Choosing moments to bound the energy of pteridine in the Hubbard model

The molecule is C₆H₄N₄, with the SMILES c1cnc2ncncc2n1. Its 10 heavy atoms, numbered in that order, have one π orbital each, and the 11 bonds are 1–2–…–10, 1–10 and 4–9. The Hamiltonian is H = −t Σ hᵢⱼ + Σ εᵢnᵢ + U Σ nᵢ↑nᵢ↓, where hᵢⱼ = Σσ (c†ᵢσ cⱼσ + h.c.) hops along a bond. Here t = 1 and U = 2, so energies are in units of t. The site energy εᵢ is −0.5 on nitrogens 3, 5, 7 and 10, and 0 elsewhere.

E₀ is the lowest energy of this finite lattice model with 10 π electrons. Which of 10 families of constraints raise a lower bound on it most cheaply?

Bounds are rounded outwards (lower ones down, upper ones up). Unless stated otherwise, gaps and percentages come from the printed numbers.

The Hückel levels are −2.484, −1.842, −1.583, −1.103, −0.919, 0.332, 0.910, 1.077, 1.455 and 2.158, so 10 free electrons close a shell below a gap of 1.251, at a total of −15.86. With the interaction, the best determinant found gives E₀ ≤ −10.793, and a Lanczos vector of spin 0 over 63,504 determinants gives E₀ ≤ −11.439. Their difference, 0.646, serves as the correlation energy.

A ground state makes the matrix ⟨A†B⟩ positive semidefinite for A, B in any list of operators, and has ⟨A†(Σnᵢ − 10)⟩ = 0, so the least ⟨H⟩ under these conditions is a lower bound. The first list has 1, cᵢσ, nᵢ, nᵢ↑nᵢ↓, cᵢ↑cᵢ↓, the spins Sᵢ and their adjoints. Averaging over spin rotations leaves 335 unknown moments, and the bound is −15.684. No state has the optimal moments found. They make atom 1 empty, single and double with probabilities p₀ = 0.000, p₁ = 1.000 and p₂ = 0.000, for which Cauchy–Schwarz limits √(⟨h₁₂⟩² + ⟨h₁,₁₀⟩²) to √(8p₁)(√p₀ + √p₂) = 0.00, yet they have √(1.206² + 1.449²) = 1.89.

At atom 4 the equations of motion are
  [c₄↑, H] = −c₃↑ − c₅↑ − c₉↑ + 2n₄↓c₄↑,
  [n₄↓c₄↑, H] = 2n₄↓c₄↑ − (n₄↓c₃↑ − S⁻₄c₃↓ + c†₃↓c₄↑c₄↓) − (n₄↓c₅↑ − S⁻₄c₅↓ + c†₅↓c₄↑c₄↓) − (n₄↓c₉↑ − S⁻₄c₉↓ + c†₉↓c₄↑c₄↓).
They suggest some of these 10 candidates, each taken together with adjoints, spin-rotated images and i ↔ j:
- Hubbard operators: nᵢ↓cᵢ↑ on the 10 atoms
- bond hops: c†ᵢσ cⱼσ′ on the 11 bonds
- spin-dressed electrons: Sᶻᵢcⱼ↑ + S⁻ᵢcⱼ↓ on the 11 bonds
- charge-dressed electrons: nᵢcⱼ↑ on the 11 bonds
- electron triples: cᵢ↑cᵢ↓cⱼ↑ on the 11 bonds
- spin-dressed Hubbard operators: Sᶻᵢ(nⱼ↓ − ½)cⱼ↑ + S⁻ᵢ(nⱼ↑ − ½)cⱼ↓ on the 11 bonds
- distant pair dressings: c†ₖ↓cᵢ↑cᵢ↓ on the 14 pairs i, k two bonds apart
- distant pairs: cᵢσ cₖσ′ on the 14 pairs i, k two bonds apart
- two-site density matrices: ρ ⪰ 0 on the 11 bonds
- three-site density matrices: ρ ⪰ 0 on the 14 connected triples

Each round tries every candidate left. The table gives the share of the remaining gap that it closes, and in brackets the moments that it adds. Of those that close at least 2% and a third of the round's largest share, the best per added moment is kept. A row ends when its family is kept, and too large means over 3500 moments. Nothing tried in round 5 reaches 2%, so we stop there. Figures for sets whose bounds aren't printed use unrounded values.

candidate | round 1 | round 2 | round 3 | round 4 | round 5
Hubbard operators | 91% (135)
bond hops | 81% (492) | 0% (470) | 4% (428) | 9% (428) | 0% (344)
spin-dressed electrons | 0% (415) | 55% (558)
charge-dressed electrons | 55% (415) | 24% (558) | 5% (900) | 6% (1256) | too large
electron triples | 0% (284) | 0% (262) | 0% (248) | 0% (248) | 0% (164)
spin-dressed Hubbard operators | 0% (471) | 25% (558) | 20% (830)
distant pair dressings | 0% (560) | 5% (756) | 9% (1198) | 14% (1586) | too large
distant pairs | 0% (322) | 0% (294) | 0.4% (294) | 1% (294) | 0% (280)
two-site density matrices | 30% (33) | 0% (0) | 0.1% (0) | 6% (0) | 0% (0)
three-site density matrices | 68% (1027) | 14% (952) | 8% (798) | 20% (700)

round | added | moments | largest block | seconds for the kept set | E₀ ≥ | gap/correlation energy
1 | Hubbard operators | 470 | 20 | 0.1 | −11.802 | 56%
2 | spin-dressed electrons | 1028 | 42 | 1.1 | −11.604 | 26%
3 | spin-dressed Hubbard operators | 1858 | 64 | 3.7 | −11.571 | 20%
4 | three-site density matrices | 2558 | 64 | 12 | −11.545 | 16%

The spin-dressed electrons work together with the Hubbard operators: they raise the bound by under 0.001 in round 1, but by 0.198 in round 2. Once the Hubbard operators are in, the gain from bond hops falls from 3.425 to under 0.001. Leaving one family out of the final set multiplies its gap by 4.0 (Hubbard operators), 2.1 (spin-dressed electrons), 1.45 (spin-dressed Hubbard operators) and 1.25 (three-site density matrices).

Here are some uncertified moments of the optima found, beside the trial state's. Spin correlations are left out where the energy needn't fix them yet.

moment | round 1 | round 2 | round 4 | trial state
⟨n₁⟩ | 0.949 | 0.944 | 0.944 | 0.942
⟨n₂⟩ | 0.945 | 0.939 | 0.939 | 0.936
⟨n₃⟩ | 1.083 | 1.084 | 1.085 | 1.087
⟨n₄⟩ | 0.940 | 0.943 | 0.942 | 0.942
⟨n₅⟩ | 1.090 | 1.098 | 1.100 | 1.104
⟨n₁↑n₁↓⟩ | 0.129 | 0.142 | 0.147 | 0.153
⟨n₂↑n₂↓⟩ | 0.128 | 0.140 | 0.145 | 0.151
⟨n₃↑n₃↓⟩ | 0.191 | 0.209 | 0.216 | 0.226
⟨n₄↑n₄↓⟩ | 0.141 | 0.158 | 0.163 | 0.170
⟨n₅↑n₅↓⟩ | 0.196 | 0.218 | 0.225 | 0.236
⟨h₁₂⟩ | 1.158 | 1.145 | 1.142 | 1.128
⟨h₁,₁₀⟩ | 1.307 | 1.340 | 1.350 | 1.376
⟨h₂₃⟩ | 1.308 | 1.340 | 1.349 | 1.375
⟨h₃₄⟩ | 1.058 | 1.058 | 1.063 | 1.047
⟨h₄₅⟩ | 1.060 | 1.059 | 1.063 | 1.048
⟨S₁·S₂⟩ | – | −0.224 | −0.208 | −0.188
⟨S₁·S₁₀⟩ | – | −0.301 | −0.291 | −0.285
⟨S₂·S₃⟩ | – | −0.300 | −0.290 | −0.285
⟨S₃·S₄⟩ | – | −0.189 | −0.178 | −0.157

The mean occupations per one-electron orbital, each rounded on its own, are:

level | round 1 | round 2 | round 4 | trial state
−2.484 | 1.975 | 1.971 | 1.975 | 1.966
−1.842 | 1.953 | 1.953 | 1.956 | 1.950
−1.583 | 1.934 | 1.941 | 1.948 | 1.944
−1.103 | 1.870 | 1.905 | 1.904 | 1.938
−0.919 | 1.799 | 1.857 | 1.865 | 1.914
0.332 | 0.241 | 0.161 | 0.149 | 0.095
0.910 | 0.093 | 0.076 | 0.081 | 0.055
1.077 | 0.068 | 0.059 | 0.054 | 0.057
1.455 | 0.045 | 0.048 | 0.044 | 0.049
2.158 | 0.022 | 0.029 | 0.024 | 0.033

With the multipliers checked in interval arithmetic, the families kept give −11.545 ≤ E₀ ≤ −11.439. For other values of U, here is the bracket with the first list and Hubbard operators, and the share of it that one more family closes.

U | 1 | 4 | 8 | 16
E₀ ≤ | −13.477 | −8.423 | −5.584 | −3.854
E₀ ≥ | −13.582 | −9.327 | −6.687 | −4.618
bond hops | 0% | 0% | 0% | 0%
spin-dressed electrons | 52% | 51% | 51% | 54%
charge-dressed electrons | 26% | 21% | 19% | 16%
electron triples | 0% | 0% | 0% | 0%
spin-dressed Hubbard operators | 24% | 29% | 47% | 57%
distant pair dressings | 7% | 2% | 0.4% | 0.1%
distant pairs | 0% | 0% | 0% | 0%
two-site density matrices | 0% | 0% | 0% | 0%
three-site density matrices | 12% | 19% | 31% | 45%